⁷²Se in the p3/2–f5/2–p1/2 shell model with pairing and quadrupole forces, spin 2

⁷²Se is modelled as six protons and ten neutrons outside an inert ⁵⁶Ni core, in the finite basis of the orbits 1p3/2, 0f5/2 and 1p1/2 at ε = 0, 0.8 and 1.1 MeV. They interact only through isovector pairing of time-reversed states, with G = 0.3 MeV (so that a J = 0 pair in one orbit gains (j + ½)G), and the force −0.05 MeV·(r₁r₂/b²)² P₂(cos θ₁₂) between distinct nucleons, for oscillator orbitals of length b. Bound E, the lowest of the 1,320 levels with spin I = 2.

Bounds are rounded outwards (lower ones down, upper ones up). Gaps come from the printed numbers, and each set of other percentages is rounded to sum to 100%, counting any unlisted rest.

Diagonal elements of the interaction V, in MeV:
p3/2–p3/2, J = 0…3: −0.80, −0.04, 0.12, −0.04
p3/2–f5/2, J = 1…4: −0.17, 0.05, 0.10, −0.07 (T = 0) and −0.15, −0.004, 0.15, −0.04 (T = 1)
p3/2–p1/2, J = 1, 2: −0.20, −0.04 (T = 0) and 0.20, 0.04 (T = 1)
f5/2–f5/2, J = 0…5: −1.13, −0.15, −0.02, 0.10, 0.12, −0.08
f5/2–p1/2, J = 2, 3: 0.03, −0.14 (T = 0) and −0.03, 0.14 (T = 1)
p1/2–p1/2, J = 0, 1: −0.30, 0
Between J = 0 pairs in p3/2, f5/2, p1/2, V ≈ [−0.80, −0.78, −0.71; −0.78, −1.13, −0.76; −0.71, −0.76, −0.30].

Average over all determinants of protons (p3/2)⁴ (f5/2)², neutrons (p3/2)⁴ (f5/2)⁶. Pair counts times means of the unrounded V, isospin 0 then 1, are 10·(−0.0405) + 18·(−0.0325) for p3/2–p3/2, 16·(−0.0100) + 48·0.0100 for p3/2–f5/2 and 7·(−0.0331) + 21·(−0.0137) for f5/2–f5/2. With Σε = 6.4, this centroid, taken without regard to spin, is 5.21.

H is the sum over 120 pairs of V + (ε₁ + ε₂)/15, whose lowest eigenvalues, with their (J, T), are at least −2.229 (0, 1), −0.438 (1, 0), −0.364 (1, 0), −0.302 (2, 0), −0.284 (2, 1) and −0.228 (3, 0). So E ≥ 120·(−2.229) ≥ −267.48. By Yang's bound one pair state holds at most 16·10/(2·24) = 10/3 pairs, so filling the multiplets gives E ≥ 10·(−2.229) + 10·(−0.438) + 10·(−0.364) + (50/3)·(−0.302) + 50·(−0.284) + (70/3)·(−0.228) ≥ −54.87.

Minimizing ⟨H⟩ over two-body density matrices that obey necessary conditions gives a lower bound. Coupled to good angular momentum, the matrix has 63 entries, with ⟨I²⟩ = 6 (which fixes the spin only on average) and ⟨T²⟩ ≥ 6. D, Q and G require ⟨O†O⟩ ≥ 0 for O = aa, a†a† and a†a, and T1 and T2 require ⟨O†O + OO†⟩ ≥ 0 for a†a†a† and a†a†a, in blocks labelled by the rank and isospin of O. Where a row's optimum clearly violates a block not yet imposed, one is named. The last row gives up isospin averaging, to fix exactly Z = 6 valence protons.
conditions | blocks, largest size | E ≥ | gap | violated eigenvalue | time
D | 10, 5 | −158.18 | 6708% | G(1, 0): −16 | 40 ms
DQ | 20, 5 | −32.10 | 1455% | G(1, 0): −3.0 | 50 ms
DG | 22, 8 | −3.40 | 259% | Q(3, 0): −0.22 | 70 ms
DQG | 32, 8 | −1.04 | 160% | T2(1/2, 1/2): −0.17 | 80 ms
+T1 | 45, 22 | −0.92 | 155% | T2(1/2, 1/2): −0.16 | 0.2 s
+T2 | 60, 66 | 0.85 | 82% | – | 1 s
+sharp Z | 64, 130 | 1.53 | 53% | – | 11 s
From above, diagonalization (6,303 states, 1 s) gives 2.81. So 1.53 ≤ E ≤ 2.81 MeV, with the lower bound from the +sharp Z row, whose own certificate isn't printed. Gaps to that upper bound are shares of 2.40 MeV, the trial state's gain below the centroid.

In the trial state, the DQG certificate's squares make up its gap of 3.85 MeV (G 66%, Q 34%). Of its 12 G blocks, these matter most. Listed, from unrounded values, are the lowest eigenvalue at the DQ optimum, the MeV lost if the block is dropped, its squares' value in the trial state, and the main transitions in its leading square (where that is well determined).
block | eigenvalue | loss | value | transitions
(3, 0) | −1.43 | 1.9 | 0.68 | 39% p1/2→f5/2, 30% f5/2→f5/2, 17% f5/2→p1/2
(1, 0) | −3.00 | 1.9 | 0.47 | 47% f5/2→p3/2, 38% p3/2→p3/2, 11% p3/2→f5/2
(2, 0) | −2.06 | 1.1 | 0.64 | 45% f5/2→p3/2, 15% p3/2→f5/2, 14% p1/2→p3/2
(1, 1) | −0.79 | 0.24 | 0.45 | 33% f5/2→p3/2, 31% p1/2→p1/2, 15% f5/2→f5/2
(5, 0) | −0.46 | 0.10 | 0.16 | 100% f5/2→f5/2
(4, 0) | −0.85 | 0.049 | 0.08 | 67% f5/2→p3/2, 33% p3/2→f5/2
(0, 0) | 1.86 | 0.022 | 0.04 | –

The orbits' occupations (uncertified), and the number of pairs in the fullest J = 0 isotriplet:
optimum | p3/2 | f5/2 | p1/2 | pairs
DQ | 5.68 | 8.32 | 2.00 | 19.26
DQG | 6.14 | 7.94 | 1.92 | 4.05
+T1 | 6.10 | 7.92 | 1.98 | 4.08
+T2 | 6.68 | 8.01 | 1.31 | 3.52
diagonalization | 6.75 | 7.69 | 1.55 | 2.95

The lowest level of each of these spins, with the same H, has these two lower bounds and upper bound:
I | DQG | +T2, proton number fixed exactly | E ≤
0 | −1.24 | 1.24 | 1.41
2 | −1.04 | 1.53 | 2.81
4 | −0.54 | 2.29 | 3.54
6 | 0.36 | 3.58 | 4.94
8 | 1.72 | 5.46 | 6.65
10 | 3.58 | 8.15 | 8.35
Above the I = 0 level, I = 2 lies at 0.12 to 1.57, I = 4 lies at 0.88 to 2.30 and I = 6 lies at 2.17 to 3.70 MeV, and I = 8 and 10 lie above it too. A mixture of the I = 0 and 10 trial states has the same ⟨I²⟩ as I = 2 and an energy of at most 1.79, so no further positivity condition could lift that spin's bound above that energy.